The best order of 6 unequal screened charges in a quartic well

6 classical particles move on the x axis: 2 of kind A (charge q = 3, trap energy 0.75x⁴), 2 of kind B (charge q = 4, trap energy x⁴), 1 of kind C (charge q = 6, trap energy 1.5x⁴) and 1 of kind D (charge q = 9, trap energy 2.25x⁴). A pair at distance r adds qq′ exp(−r)/r. Find the order in the ground state, and enclose its energy E₀.

Bounds, including the cost of other orders, are rounded outwards (lower ones down, upper ones up), and the closest rival's energy down and its slack up. Percentages come from the printed bounds.

In a fixed order each pair energy is convex in x′ − x, so it lies above its tangent at trial positions, a constant force qq′ e⁻ʳ(1 + r)/r². The particles then decouple. With G the net force on one from the others, minimizing qx⁴/4 − Gx gives E ≥ E_trial − Σ [qx⁴/4 − Gx + ¾(G⁴/q)^(1/3)] for that whole order. Take ACBBDA at −2.097, −1.314, −0.503, 0.223, 1.173, 2.085. For each later particle, a row gives the distance, the pair energy and the force on that particle.
A₁ | 0.783, 10.5065, 23.925 | 1.594, 1.5291, 2.488 | 2.32, 0.5083, 0.727 | 3.27, 0.3138, 0.41 | 4.182, 0.0329, 0.041
C₂ | 0.811, 13.1516, 29.368 | 1.537, 3.3576, 5.542 | 2.487, 1.8056, 2.532 | 3.399, 0.1769, 0.229
B₃ | 0.726, 10.6632, 25.351 | 1.676, 4.0193, 6.417 | 2.588, 0.3485, 0.483
B₄ | 0.95, 14.6554, 30.082 | 1.862, 1.0013, 1.539
D₅ | 0.912, 11.893, 24.934
particle | G | qx³ | slack
A₁ | −27.591 | −27.664 | 6.8×10⁻⁵
C₂ | −13.746 | −13.612 | 0.00029
B₃ | −0.395 | −0.509 | 0.0023
B₄ | −0.001 | 0.044 | 0.0027
D₅ | 14.507 | 14.526 | 4.7×10⁻⁶
A₆ | 27.226 | 27.192 | 1.5×10⁻⁵
The rows' pair energies sum to 12.8906 + 18.4917 + 15.031 + 15.6567 + 11.893, and the trap adds 37.4745. The minimum for ACBBDA is therefore in [111.4321, 111.4376].

trial for ACBBDA | lower | upper | gap/E₀
equal spacing 0.8 from −2.1, matched to the equilibrium | 66 | 115 | 44%
equilibrium rounded to 0.1 | 106.5 | 111.7 | 4.7%
equilibrium rounded to 0.01 | 111.28 | 111.45 | 0.15%
equilibrium rounded to 0.001 | 111.4321 | 111.4376 | 0.0049%

The closest rival, ABCBDA, taken at −2.11, −1.434, −0.626, 0.21, 1.168, 2.082, has the unbalanced forces 0.02, −0.019, −0.029, 0.063, −0.054, 0.016, so it can't go below its energy less its slack, 111.623 − 0.003 = 111.62. Certifying all 90 orders (up to reflection) at their equilibria, in interval arithmetic, took 0.2 s. The table has the lowest 14 and the highest two.
rank | order | spacings | E, at least
1 | ACBBDA | 0.78, 0.81, 0.73, 0.95, 0.91 | 111.4374
2 | ABCBDA | 0.68, 0.81, 0.84, 0.96, 0.91 | 111.623
3 | ADABCB | 0.91, 0.87, 0.66, 0.81, 0.83 | 111.787
4 | ADBACB | 0.91, 0.95, 0.66, 0.75, 0.83 | 111.874
5 | ACBADB | 0.78, 0.81, 0.66, 0.88, 0.96 | 111.893
6 | ADACBB | 0.91, 0.88, 0.77, 0.81, 0.72 | 111.964
7 | ACABDB | 0.78, 0.74, 0.66, 0.95, 0.96 | 112.008
8 | ABBCDA | 0.67, 0.70, 0.83, 1.08, 0.91 | 112.030
9 | ABCADB | 0.68, 0.81, 0.77, 0.89, 0.96 | 112.031
10 | ABDBCA | 0.68, 0.94, 0.97, 0.83, 0.79 | 112.110
11 | ADBCAB | 0.91, 0.96, 0.83, 0.74, 0.66 | 112.113
12 | AACBDB | 0.61, 0.74, 0.83, 0.96, 0.97 | 112.182
13 | AADBCB | 0.62, 0.86, 0.97, 0.83, 0.84 | 112.349
14 | BCAADB | 0.83, 0.74, 0.60, 0.87, 0.96 | 112.361
89 | CBAABD | 0.80, 0.63, 0.57, 0.63, 0.92 | 115.04
90 | CAABBD | 0.73, 0.57, 0.63, 0.70, 0.92 | 115.09
The first equilibrium's energy is at most 111.4375. So 111.4374 ≤ E₀ ≤ 111.4375, and the ground state is ACBBDA. Any inequivalent order costs at least 0.18 more, about 0.16% of E₀.